Lower bounds from spin-reflection positivity for a C₁₂H₁₀ hydrocarbon with two squares in the Pariser–Parr–Pople model

The molecule is C₁₂H₁₀, with the SMILES C=CC(=C)C1=CC(C2=CC=C2)=C1. Its 12 carbons, numbered in that order, have one π orbital each, and the 13 bonds are 1–2–3–4, 5–6–…–11, 3–5, 5–12, 7–12 and 8–11. The Hamiltonian is H = −t Σ hᵢⱼ + U Σ nᵢ↑nᵢ↓ + Σ Vᵢⱼ(nᵢ − 1)(nⱼ − 1), where hᵢⱼ = Σσ (c†ᵢσ cⱼσ + h.c.) hops along a bond. Here t = 2.4 eV and U = 11.26 eV. The geometry is idealized as flat, with bonds of 1.4 Å, regular rings, radial bonds from the rings and 120° angles in the chains; 1–2–3–5, 2–3–5–6 and 6–7–8–11 are trans. The last sum has each pair of atoms once. At r Å apart, Vᵢⱼ is Ohno's form U/√(1 + (Ur/14.4)²) rounded to 0.01 eV, which at the shortest distances gives 7.59 eV at 1.40 Å, 6.11 eV at 1.98 Å and 5.25 eV at 2.425 Å.

E(M) is the lowest energy of this finite lattice model with 12 π electrons and Sᶻ = M, that is, with total spin at least M. We certify these energies and the spin gap.

Bounds are rounded outwards (lower ones down, upper ones up), unless marked ≈. Differences and percentages come from the printed numbers.

Atoms 1, 3, 6, 8, 10 and 12 form one sublattice, against six in the other, and we start from half the difference, M = 0. Exchange particles and holes for the down spins, with a sign on one sublattice. A state becomes a 924×924 matrix W, indexed by the occupations a of six up electrons and b of six down holes. H acts as L(W) = TW + WT + D∘W, where T is the spinless hopping, ∘ multiplies entries, and D(a, b) = ½Σᵢⱼ Vᵢⱼ(aᵢ − bᵢ)(aⱼ − bⱼ) with Vᵢᵢ = 11.26 eV. Moving one electron from atom 1 to 2 costs D = 11.26 − 7.59 = 3.67 eV. The matrix V has no eigenvalue below 1.66 eV, so the cross term −a·Vb is minus a Gram matrix.

Replacing a Hermitian W by |W| can't raise that term and changes no other, so some lowest state has W₀ ⪰ 0 (Lieb). If W ≻ 0 and L(W) ⪰ eW, then E(0) tr(W₀W) = tr(W₀L(W)) ≥ e tr(W₀W). This matrix form of Barta's bound needs only 924×924 factorizations for 853,776 amplitudes. The Hückel levels are ±5.807, ±4.859, ±3.691, ±1.786, ±0.856 and 0 (twice) eV. W = 1 has L(W) = 2T, so the lowest six give e ≈ 2×(−16.999) = −33.998 eV. The best determinant found gives −23.01507 eV and a converged Lanczos vector −24.37264 eV. Errors below are measured from the latter, as shares of the correlation energy between the two, 1.35757 eV.

The matrix exp(−βT) is a projected spin-density-wave state, and multiplying its entries by exp(−gD), a Jastrow factor, keeps it positive (β and g are in 1/eV). With tr W² = 1 and δ = 10⁻⁷ added to the diagonal, the largest e and the Rayleigh quotient bracket E(0) (a dash is below −100):

β | g = 0 | g = 0.02 | g = 0.05 | g = 0.07 | g = 0.1
0.3 | [−39, −22.6] | [−27.5, −22.4] | [−26.3, −21.8] | [−26.6, −21.3] | [−27.2, −20.4]
0.5 | [–, −23.1] | [−75, −23.46] | [−28.3, −23.62] | [−25.4, −23.51] | [−26.1, −23.0]
0.7 | [–, −22.8] | [–, −23.40] | [−41, −23.88] | [−27.9, −23.97] | [−26.2, −23.81]
1.5 | [–, −22.2] | [–, −22.9] | [−67, −23.74] | [−48, −24.02] | [−36, −24.14]
3 | [–, −22.0] | [–, −22.7] | [−78, −23.56] | [−60, −23.87] | [−50, −24.05]
10 | [–, −21.9] | [–, −22.7] | [–, −23.51] | [–, −23.82] | [–, −24.00]

The best lower bound here, at β = 0.5 and g = 0.07, errs by 76%, and the best upper bound, at β = 1.5 and g = 0.1, by 17%. The latter state's own lower bound is worse than that of W = 1. Lanczos vectors grown from W = 1 needn't be positive, so δ is tuned for their lower bounds.

steps | least eigenvalue of W | δ | E(0) ≥ | error | E(0) ≤ | error
4 | −0.02 | 0.03 | −28.11 | 275% | −20.401 | 293%
8 | −0.007 | 0.03 | −25.86 | 110% | −23.790 | 43%
12 | −0.006 | 0.1 | −28.76 | 323% | −24.275 | 7.2%
16 | −0.002 | 0.03 | −29.05 | 345% | −24.353 | 1.4%
24 | −3×10⁻⁴ | 0.01 | −28.32 | 291% | −24.37213 | 0.038%
32 | −3×10⁻⁵ | 3×10⁻⁴ | −24.60 | 17% | −24.37263 | 0.00074%

After 128 Lanczos steps, W's eigenvalues begin 0.620, 0.615, 0.179, 0.178 and 0.168, and 12 of the 924 are below 10⁻⁷. With δ = 10⁻⁹ it proves −24.37265 ≤ E(0) ≤ −24.37264 eV, in 21 s. Other sectors go the same way.

M | size of W | free electrons | E(M) ≥ | E(M) ≤ | E(M) − E(M − 1)
0 | 924 | −33.998 | −24.3727 | −24.3726 | –
1 | 792 | −33.998 | −24.2954 | −24.2953 | [0.0772, 0.0774]
2 | 495 | −32.286 | −23.0005 | −23.0004 | [1.2948, 1.2950]
3 | 220 | −28.714 | −20.5170 | −20.5169 | [2.4834, 2.4836]
4 | 66 | −21.332 | −15.0704 | −15.0703 | [5.4465, 5.4467]
5 | 12 | −11.614 | −8.0172 | −8.0171 | [7.0531, 7.0533]
6 | 1 | 0.000 | 0.0000 | 0.0000 | [8.0171, 8.0172]

So the ground state is a singlet, and the lowest state of higher spin is 0.0772 to 0.0774 eV above it, against 0.000 eV for free electrons.